Gap between bands 1 and 2 in the continuum model of graphene twisted by 1.5°, with a 100 meV bias

Write wave vectors in the basis of two unit moiré reciprocal vectors, the second 60° anticlockwise of the first, so that G has integer entries and K = (1/3, 1/3). In one valley and in meV, layer 1 has 450 σ·p + 50 with p = k + G + K, and layer 2 has 450 σ·p − 50 with p = k + G − K. Tunnelling from 2 to 1 is T = Σ (120 σ·n) exp(iq·r), over q = (−1/3, −1/3), (2/3, −1/3), (−1/3, 2/3), where n is q's direction turned anticlockwise by 90°. Number the bands in order as …, −1, 1, …, continuing from the bare cones. Bound Δ = min E₂(k) − max E₁(k).

Bounds, including those on ‖W‖ and |k| below, are rounded outwards (lower ones down, upper ones up). Percentages and bounds on Δ come from the printed numbers.

T has two off-diagonal entries, each 120 times a sum of three phases. So W, which is all of H but the kinetic term, has ‖W‖ ≤ 3×120 + 50 = 410.

H has no lowest level, so a truncated matrix A gives no bound by itself. In the window |E| < 280, and for |k| ≤ 0.578, an omitted wave keeps a margin d = 450(|G ± K| − 0.578) − 410 − 280. If every d is positive, the omitted block of H − E has an inverse between ±1/d, even while W is being switched on. So by the Schur complement, with N states kept, bands 1 and 2 lie between levels N/2 + 1 and N/2 + 2 of A − R and the same levels of A + R, where R = Σ W|p⟩⟨p|W/d over the omitted states. A bound counts only if it falls inside the window. Where a coarse search puts the edges:

states | least d | E₁ at Γ, in A | certified | E₂ at (1/9, −1/18), in A | certified
24 | 450(√(7/3) − 0.578) − 690 ≈ −263 | 41.0 | no bound | 147.5 | no bound
48 | 450(√(13/3) − 0.578) − 690 ≈ −13 | 40.9 | no bound | 147.2 | no bound
108 | 450(√(25/3) − 0.578) − 690 ≈ 349 | 40.92 | [40.91, 40.92] | 147.25 | [147.25, 147.26]

In A, E₁ is too high with 24 states, and E₂ is too high with 24 states. Threefold rotations leave 1/3 of the zone, a polygon with corners Γ = (0, 0), M′ = (1/2, −1/2), M = (0, 1/2), K′ = (2/3, −1/3) and K = (1/3, 1/3).

k | bare cones | E₁ | E₂
Γ | 260, 260 | [40, 41] | [151, 152]
M′ | 130, 130 | [14, 15] | [185, 186]
K | 0, 260 | [−12, −11] | [242, 243]
K′ | 0, 260 | [11, 12] | [188, 189]

A is affine in k. On a triangle, the top Ritz value of A + R in the centre's states up to band 1 is convex, and so greatest at a corner. Six triangles give E₁ ≤ 74:

corners | top Ritz value there
Γ, M, (1/6, 1/6) | 74, 34, 22
Γ, (1/3, −1/6), K | 74, 50, 36
Γ, M′, (1/3, −1/6) | 70, 39, 35
(1/6, 1/6), M, K | 26, 25, −2
(1/3, −1/6), M′, K′ | 38, 29, 24
(1/3, −1/6), K′, K | 44, 43, 36

For E₂, add to A − R a large multiple of the projector on the centre's states up to band 1. By its rank, the least eigenvalue is still at most the level that bounds E₂. That is concave, and so least at a corner. Six triangles give E₂ ≥ 111:

corners | least eigenvalue there
Γ, M, (1/6, 1/6) | 111, 163, 177
Γ, (1/3, −1/6), K | 111, 132, 196
Γ, M′, (1/3, −1/6) | 115, 162, 150
(1/6, 1/6), M, K | 174, 174, 236
(1/3, −1/6), M′, K′ | 146, 171, 181
(1/3, −1/6), K′, K | 139, 163, 186

Conversely, E₁ ≥ 40.91 at Γ and E₂ ≤ 147.14 at (1/8, −1/16), found by the bisection below, so Δ ≤ 106.23. The slack is the distance to that, as a share of its size. Now bisect the worst cell repeatedly, each half keeping its parent's bound if that is better.

triangles | max E₁ ≤ | min E₂ ≥ | Δ ≥ | slack | time
6 + 6 | 74 | 111 | 37 | 65% | 0.2 s
24 + 24 | 43.2 | 141.0 | 97.8 | 7.9% | 1.0 s
100 + 100 | 40.92 | 147.02 | 106.10 | 0.12% | 4.5 s

So 106.10 ≤ Δ ≤ 106.23 meV. Discarding the cells whose bounds rule them out puts the maximum within 0.0023 of Γ and the minimum within 0.17 of (1/8, −1/16), up to symmetry.